Sums of squares for the gap of a 5-state chain with a matrix-product ground state

On an infinite chain with the states |0⟩, |1⟩, |2⟩, |3⟩, |4⟩, Ω has amplitudes ⋯A(s₁)A(s₂)⋯, where
A(0) = [[0,0,0], [0,0,1], [1,0,0]]
A(1) = [[0,0,2], [1,0,0], [0,0,0]]
A(2) = [[0,0,0], [0,1,0], [0,0,−2]]
A(3) = [[0,0,0], [1,0,0], [0,1,0]]
A(4) = [[0,1,0], [0,0,0], [−1,0,0]]
In H = Σhᵢ, each h projects 2 adjacent sites on the kernel of their density matrix in Ω. Bound the bulk gap Δ.

All bounds are rounded outwards (lower ones down, upper ones up). The percentage width comes from the printed bounds.

The entries of A(s₁)A(s₂) give the 2-site states that occur in Ω:
(1,1): 2|10⟩ − 2|14⟩ + |41⟩ + |43⟩
(1,2): 2|13⟩ + |42⟩
(1,3): −4|12⟩ + |40⟩
(2,1): |00⟩ − |04⟩ + |21⟩ + |23⟩
(2,2): |03⟩ + |14⟩ + |22⟩ + |34⟩
(2,3): −2|02⟩ + 2|11⟩ + |20⟩ + 2|31⟩
(3,1): −2|20⟩ + 2|24⟩ + |31⟩ + |33⟩
(3,2): |04⟩ − 2|23⟩ + |32⟩ − |44⟩
(3,3): 2|01⟩ + 4|22⟩ + |30⟩ − 2|41⟩
They span 9 of 25 dimensions. Products of length 2 span all 3×3 matrices and 3 sites have exactly 9 zero-energy states. So on any longer stretch those differ only by their end indices, and Ω is the infinite chain's only one. The range of h, split into the parts P that it does not mix, is the orthogonal complement, spanned by these orthogonal vectors (squared norms in brackets):
P₁: φ₁ = |00⟩ − |21⟩ (2); φ₂ = |32⟩ + |44⟩ (2); φ₃ = |00⟩ + 2|04⟩ + |21⟩ − |32⟩ + |44⟩ (8); φ₄ = |00⟩ − 6|04⟩ + |21⟩ − 8|23⟩ − 5|32⟩ + 5|44⟩ (152)
P₂: φ₅ = |03⟩ − |34⟩ (2); φ₆ = |01⟩ + |41⟩ − |43⟩ (3); φ₇ = |10⟩ − 2|30⟩ − |41⟩ − |43⟩ (7); φ₈ = 2|10⟩ + |14⟩ − |22⟩ + 2|30⟩ − |41⟩ − |43⟩ (12); φ₉ = 4|01⟩ − 2|03⟩ + 2|10⟩ + 5|14⟩ − |22⟩ − 2|30⟩ − 2|34⟩ + |41⟩ + 5|43⟩ (84); φ₁₀ = 6|01⟩ + 4|03⟩ − 2|10⟩ − 3|14⟩ − 5|22⟩ + 4|34⟩ − 4|41⟩ + 2|43⟩ (126)
P₃: φ₁₁ = |02⟩ + |11⟩ (2); φ₁₂ = |24⟩ − 2|33⟩ (5); φ₁₃ = 2|20⟩ + 2|24⟩ − |31⟩ + |33⟩ (10); φ₁₄ = 5|02⟩ − 5|11⟩ + 4|20⟩ + 8|31⟩ (130)
P₄: φ₁₅ = |12⟩ + 4|40⟩ (17)
P₅: φ₁₆ = |13⟩ − 2|42⟩ (5)

The transfer map E(X) = ΣA(s)XA(s)ᵀ is [[0,1,4], [2,1,1], [2,1,4]] on X₁₁,X₂₂,X₃₃ and [[0,0,2], [1,−2,1], [−1,0,0]] on X₁₂,X₂₃,X₃₁ (likewise transposed). From (x + 2)²(x − 6)(x² + x − 1)(x² + 2)² = 0 its top eigenvalue is λ = 6, with left eigenvector L = diag(3, 2, 7) and right R = diag(3, 2, 4). The next in modulus is −2, so the correlation length is 0.910.

Upper bound. Superpose, with phases zˣ = e^(ikx), the states in which site x has B in place of A, where B(0) = 2e₂₂ − e₃₃, B(1) = 4e₁₂, B(2) = −4e₃₂, B(3) = −e₂₃, B(4) = e₂₂ + e₃₃ in matrix units eᵢⱼ. A term of H feels only the copies with B under it, and each φ contributes:
φ | N = ⟨φ|BA + zAB⟩ | tr(N†LNR)/‖φ‖²
φ₁ | (2−z)e₂₃ + 3e₃₁ | 229/2 − 16 cos k
φ₂ | ze₁₂ + 2e₂₃ − e₃₁ | 59/2
φ₃ | ze₁₂ + ze₂₃ − 4e₃₁ | 175/4
φ₄ | 5ze₁₂ + (−8+z)e₂₃ + 16e₃₁ | 3023/76 − (16/19) cos k
φ₅ | e₂₁ + (−1−z)e₃₂ | 17 + 14 cos k
φ₆ | ze₁₃ + 2e₂₁ − e₃₂ | 50/3
φ₇ | (4−z)e₁₃ − e₃₂ | 218/7 − (96/7) cos k
φ₈ | (8−z)e₁₃ − 4e₂₁ + 3e₃₂ | 167/2 − 16 cos k
φ₉ | (8+z)e₁₃ + 10e₂₁ + (11−2z)e₃₂ | 1565/42 − (106/21) cos k
φ₁₀ | (−8−4z)e₁₃ + 22e₂₁ + (18+4z)e₃₂ | 616/9 + (464/21) cos k
φ₁₁ | 4e₁₁ + 2e₂₂ + 2e₃₃ | 136
φ₁₂ | (2+z)e₂₂ | 4 + (16/5) cos k
φ₁₃ | (−1+2z)e₂₂ + (−8−z)e₃₃ | 184 + (216/5) cos k
φ₁₄ | −20e₁₁ + 10e₂₂ + (−6+8z)e₃₃ | 680/13 − (1344/65) cos k
φ₁₅ | 4e₁₂ + 4e₂₃ + 4e₃₁ | 560/17
φ₁₆ | 4e₁₁ − 2e₂₂ + 4e₃₃ | 608/5
The sum 1012.4 + 10.214 cos k, over λ²tr(LR) = 1476, is the energy per site: 0.6790 at k = π. Copies 0,1,2,3 sites apart overlap by 202/123, −28/41, 277/1107, −7/82, and the Fourier sum of all overlaps is the squared norm per site, 8789/2337. So Δ ≤ 0.181. The single mode Σₓe^(ikx)(Oₓ − ⟨O⟩)Ω with O = |2⟩⟨3| and k = π gives 0.586. Optimizing B on 1, 2, 3 sites (36, 180, 900 parameters, 4 s) gives Δ ≤ 0.177, 0.162, 0.161 at k = π.

Lower bounds. Let εₘ be the least nonzero level of m consecutive terms with open ends. Terms more than 1 apart commute, so their products are ≥ 0, and ‖h‖ ≤ 1. Squaring the block and adding its translates, as Knabe did, then gives Δ ≥ (mεₘ − 1)/(m − 1), which no length below makes positive. More flexibly, a semidefinite program makes Σᵢⱼhᵢhⱼ/(m − |i − j|) − γΣhᵢ/m + Y⊗1 − 1⊗Y ≥ 0 on the block, where Y acts on the excited states of m − 1 terms, within each class of strings that they connect. Over all translates Y cancels and only distant products are missing, so H² ≥ γH and Δ ≥ γ.
m | largest matrix | εₘ ≥ | unknowns in Y | γ | seconds
2 | 42 | 0.1505 | 43 | fails (≈ −0.43) | 0.07
3 | 209 | 0.1502 | 2301 | 0.136 | 7

What mattered at m = 3. Each version of that inequality is limited by a worst block state (uncertified), whose products at distance 0, 1, … add up to about the best γ, in units of its energy. With Y = 0 it has 36, 52, 12% of its energy on successive terms, whereas Y forces equal shares.
version | % of its energy in the leading parts of h | products by distance | γ
Y = 0 | P₂: 31, P₃: 30, P₁: 25, P₅: 10, the rest: 4 | 1.000, −1.287, 0.057 | none
no products beyond distance 1 | P₂: 32, P₃: 27, P₁: 26, P₅: 9, the rest: 6 | 1.000, −1.070 | none
full | P₃: 29, P₁: 28, P₂: 27, P₅: 12, the rest: 4 | 1.000, −0.924, 0.060 | 0.136
The best trial state puts 27, 27, 31, 4, 11% of its energy in P₁, P₂, P₃, P₄, P₅.

So 0.136 ≤ Δ ≤ 0.161, a width of 16% of the upper bound. A ring of 6 sites has gap 0.161 (uncertified).